Order of two Bloch levels at Γ in a rhombohedral lattice with space group R3̄c

A particle in the infinite continuum has H = −∇² + V, with

V = 1.5 C₁
C₁ = cos(3x − 2y − z) − cos(3x − y + z) − cos(2x − 3y − z) + cos(2x + y + z) + cos(x − 3y + z) − cos(x + 2y − z)

The coordinates are the phases bᵢ·r of the conventional cell's reciprocal basis, so ∇² = ∂x² + ∂x∂y + ∂y² + 0.25∂z², with energies in units of ħ²b₁²/2m. Reciprocal vectors G = (h, j, l) have integer entries with j + l − h divisible by 3, and |G|² = h² + hj + j² + 0.25l².

At Bloch vector k = (0, 0, 0), sector A is odd under (x, y, z) → (−x + y, y, z + π) and (−x, −x + y, −z + π). Sector B is odd under (−x + y, y, z + π) and (y, −x + y, −z). Bound their lowest levels, E_A and E_B, and Δ = E_B − E_A.

Bounds are rounded outwards (lower ones down, upper ones up), and each term in a sum's upper bound is rounded up. Percentages, and bounds on Δ for this V, come from the printed numbers.

Term by term V ≥ −(1.5×6) = −9, and subdividing the cell proves V ≥ v = −6.59.

Sector A has symmetrized waves of kinetic energy 1.25, 2.25, 4.25, …, of which three are needed.

function | kinetic energy t | mean square
f₁ = cos(x + z) + cos(y − z) + cos(x − y − z) | 1.25 | 3/2
f₂ = cos(3x − 2y + 2z) − cos(3x − y − 2z) − cos(2x − 3y + 2z) + cos(2x + y − 2z) + cos(x − 3y − 2z) − cos(x + 2y + 2z) | 8 | 3
f₃ = cos(4x − 3y − 2z) − cos(4x − y + 2z) − cos(3x − 4y − 2z) + cos(3x + y + 2z) + cos(x − 4y + 2z) − cos(x + 3y − 2z) | 14 | 3

C₁f₁ = −(1/2) f₂ + (1/2) f₃
Vf₁ = −0.75 f₂ + 0.75 f₃

So f₁ has energy θ = 1.25, and squared couplings (after normalization) w₂ = 0.75²×2 = 1.125 and w₃ = 0.75²×2 = 1.125. Orthogonal to f₁, H ≥ t + v ≥ 2.25 − 6.59 = −4.34. By the Schur complement, any E below −4.34 with Σ w/(t + v − E) ≤ θ − E is a lower bound. At E = −4.35 the sum is 1.125/5.76 + 1.125/11.76 ≤ 0.196 + 0.096 = 0.292, and θ − E = 5.6, so E_A ≥ −4.35. Temple's inequality gives nothing from f₁, since −4.34, the bound on the sector's second level, doesn't exceed θ. V averages 0 in f₂, so f₁ + u f₂ has energy (1.25 − 3 u + 16 u²)/(1 + 2 u²), and u = 0.11 gives E_A ≤ 1.09.

Sector B starts at t = 1.25, 2.25, 3, …, of which five are needed.

function | t | mean square
g₁ = sin(x + z) − sin(y − z) − sin(x − y − z) | 1.25 | 3/2
g₂ = sin(2x − y) − sin(x − 2y) − sin(x + y) | 3 | 3/2
g₃ = sin(3x − 2y + 2z) + sin(3x − y − 2z) − sin(2x − 3y + 2z) − sin(2x + y − 2z) − sin(x − 3y − 2z) − sin(x + 2y + 2z) | 8 | 3
g₄ = sin(4x − 2y) − sin(2x − 4y) − sin(2x + 2y) | 12 | 3/2
g₅ = sin(4x − 3y − 2z) + sin(4x − y + 2z) − sin(3x − 4y − 2z) − sin(3x + y + 2z) − sin(x − 4y + 2z) − sin(x + 3y − 2z) | 14 | 3

C₁g₁ = g₂ − (1/2) g₃ + g₄ − (1/2) g₅
Vg₁ = 1.5 g₂ − 0.75 g₃ + 1.5 g₄ − 0.75 g₅

Here θ = 1.25, and w₂ = 1.5² = 2.25, w₃ = 0.75²×2 = 1.125, w₄ = 1.5² = 2.25 and w₅ = 0.75²×2 = 1.125. E must stay below 2.25 − 6.59 = −4.34. At E = −4.35 the sum is 2.25/0.76 + 1.125/5.76 + 2.25/9.76 + 1.125/11.76 ≤ 2.961 + 0.196 + 0.231 + 0.096 = 3.484, and θ − E = 5.6, so E_B ≥ −4.35. Temple fails, as −4.34 ≤ θ. V averages 0 in g₂, so g₁ + u g₂ has energy (1.25 + 3 u + 3 u²)/(1 + u²), and u = −0.57 gives E_B ≤ 0.39.

So far −5.44 ≤ Δ ≤ 4.74, which leaves the order open. Now let P project on a sector's n functions of least kinetic energy, listed above or not. Ritz's upper bound ignores the rest. Schur's lower bound keeps the couplings to them, but lowers V to −6.59 among them. Aronszajn's lowers W = V + 6.59 ≥ 0 to WP(PWP)⁻¹PW, and also bounds the second level, which Temple's inequality needs.

sector | n | Ritz (upper) | Schur | Aronszajn | Temple | (upper − best lower)/splitting | time
A | 1 | 1.25 | −4.35 | −4.35 | no bound | 501% | 2 ms
A | 3 | 1.25 | −1.35 | −1.35 | no bound | 232% | 2 ms
A | 7 | 0.97 | 0.53 | 0.62 | −7.65 | 31% | 2 ms
A | 16 | 0.840 | 0.791 | 0.797 | −0.040 | 3.8% | 3 ms
A | 36 | 0.8149 | 0.8086 | 0.8088 | 0.5996 | 0.55% | 4 ms
A | 82 | 0.810023 | 0.809955 | 0.809957 | 0.805424 | 0.0059% | 11 ms
A | 182 | 0.80996367 | 0.80996343 | 0.80996344 | 0.80993804 | 2.1×10⁻⁵% | 41 ms
B | 1 | 1.25 | −4.35 | −4.35 | no bound | 501% | 2 ms
B | 3 | 0.39 | −2.85 | −2.46 | no bound | 255% | 2 ms
B | 7 | 0.19 | −1.27 | −0.76 | −23.83 | 85% | 2 ms
B | 17 | −0.13 | −0.42 | −0.39 | −1.92 | 23% | 3 ms
B | 38 | −0.3022 | −0.3101 | −0.3096 | −0.4199 | 0.66% | 4 ms
B | 85 | −0.30833 | −0.30845 | −0.30845 | −0.31134 | 0.011% | 11 ms
B | 192 | −0.30842980 | −0.30843039 | −0.30843038 | −0.30845690 | 5.2×10⁻⁵% | 44 ms

Hence −1.11839405 ≤ Δ ≤ −1.11839324, and B is lower. Among all the levels at this k (uncertified), E_A is band 11 and E_B is band 4.

First-order perturbation theory gives Δ = 0, missing the splitting. Second order gives 1.25 − 1.125/6.75 − 1.125/12.75 ≈ 0.995 for A, which is provably too high, by about 17% of |Δ|. For B it gives 1.25 − 2.25/1.75 − 1.125/6.75 − 2.25/10.75 − 1.125/12.75 ≈ −0.500, which is provably too low, by about 17% of |Δ|.

With λV in place of V, the two unrounded second-order sums predict Δ ≈ −1.495 λ².

λ | predicted | certified Δ
−1 | −1.50 | [−1.12, −1.11]
0.25 | −0.0934 | [−0.0925, −0.0924]
0.5 | −0.374 | [−0.356, −0.355]
1 | −1.50 | [−1.12, −1.11]
2 | −5.98 | [−1.92, −1.91]
4 | −23.9 | [−2.82, −2.81]